Casimir inequalities for the spin-2 Heisenberg tetramerized chain

Each cell n ∈ ℤ has spins aₙ, bₙ, cₙ and dₙ of length 2 (ħ = 1), and

H = Σₙ [2 (aₙ·bₙ + bₙ·cₙ + cₙ·dₙ) + 3 dₙ·aₙ₊₁].

Bound the ground-state energy per cell, e, in exact rationals by adding angular momenta.

Bounds and percentage ranges are rounded outwards (lower ends down, upper ends up), but a fraction's decimal after ≈ is rounded to the nearest. The gap and percentages come from the printed bounds.

Averaged over n, let x = ⟨aₙ·bₙ + cₙ·dₙ⟩/2, y = ⟨bₙ·cₙ⟩ and z = ⟨dₙ·aₙ₊₁⟩, so that e = 4x + 2y + 3z. A block here is two groups of spins, with one coupling inside each and one between them. The pairs in a group of total length A add up to [A(A + 1) − Σs(s + 1)]/2, and groups of lengths A ≥ B have a scalar product in [−B(A + 1), AB]. A block's lowest level, averaged over its images under the lattice's symmetries, is a linear inequality on the means, and a linear program combines these.

Single bonds give x ≥ −6, y ≥ −6 and z ≥ −6, so e ≥ −24 − 12 − 18 = −54.

Blocks of three spins:
- b₁·(a₁ + c₁) ≥ −2×(4 + 1), so x + y ≥ −10 (the last optimum had −12).
- d₁·(c₁ + a₂) ≥ −2×(4 + 1), so x + z ≥ −10 (was −12).
Then e = (x + y) + 3(x + z) + y ≥ −10 − 30 − 6 = −46. An optimal point is x = −4, y = −6, z = −6. Such blocks of four, five or six gain nothing in x, y and z alone.

All two-group blocks of up to six among seven consecutive spins (ordered a₁, b₁, c₁, d₁, a₂, …), with 15 unknowns, stay at −46.

From above, take products of blocks in which two groups at full length are coupled to their least total spin. The projection theorem gives the moments, and a bond between blocks has their product. Periods of 1 and 2 cells were searched.
- Single spins, repeated every cell: point a₁, c₁ up and b₁, d₁ down. Then x = −4, y = −4 and z = −4, so e ≤ −36.
- Pairs: nothing lower was found.
- Up to five spins, repeated every two cells: couple c₁ + a₂ + c₂ (spin 6) with d₁ + b₂ (spin 4) to total spin 2, pointing down, so that, for example, ⟨c₁·d₁⟩ = −14/3, ⟨cᶻ₁⟩ = −14/9 and ⟨dᶻ₁⟩ = 4/3; couple d₂ + b₃ (spin 4) with a₃ to total spin 2, pointing up, so that, for example, ⟨d₂·a₃⟩ = −5, ⟨dᶻ₂⟩ = 5/3 and ⟨aᶻ₃⟩ = −4/3. Then x = (−5 − 2×14/3 − 70/27)/4 = −457/108, y = (−70/27 − 14/3)/2 = −98/27 and z = (−14/3 − 5)/2 = −29/6, so e ≤ −2089/54 ≈ −38.6852.

Numerically, weighted clusters of 6 spins certify e ≥ −43.920 (0.2 s for the best cluster tried), and a matrix-product state of bond dimension 32 certifies e ≤ −42.975 (1 s). The gap between the rational bounds −46 and −2089/54 is 7.31, about 17% of |e| ≈ 42.975. By the numerical bounds, the rational lower bound's own error is 28 to 42% of that gap.

The matrix-product state has x = −4.575, y = −4.839 and z = −4.999 (uncertified). Its excess over −46, which includes its own error, is the sum of each inequality's slack times its multiplier:

inequality | slack | multiplier | product
x + y ≥ −10 | 0.586 | 1 | 0.586
x + z ≥ −10 | 0.426 | 3 | 1.278
y ≥ −6 | 1.161 | 1 | 1.161

These products, from the rounded means, add up to 3.025.

With coupling J on the z bonds, e = 4x + 2y + Jz. The inequalities above give:

J | optimal x, y, z | e ≥
0 to 2 | −6, −4, −4 | −32 − 4J
2 to 8 | −4, −6, −6 | −28 − 6J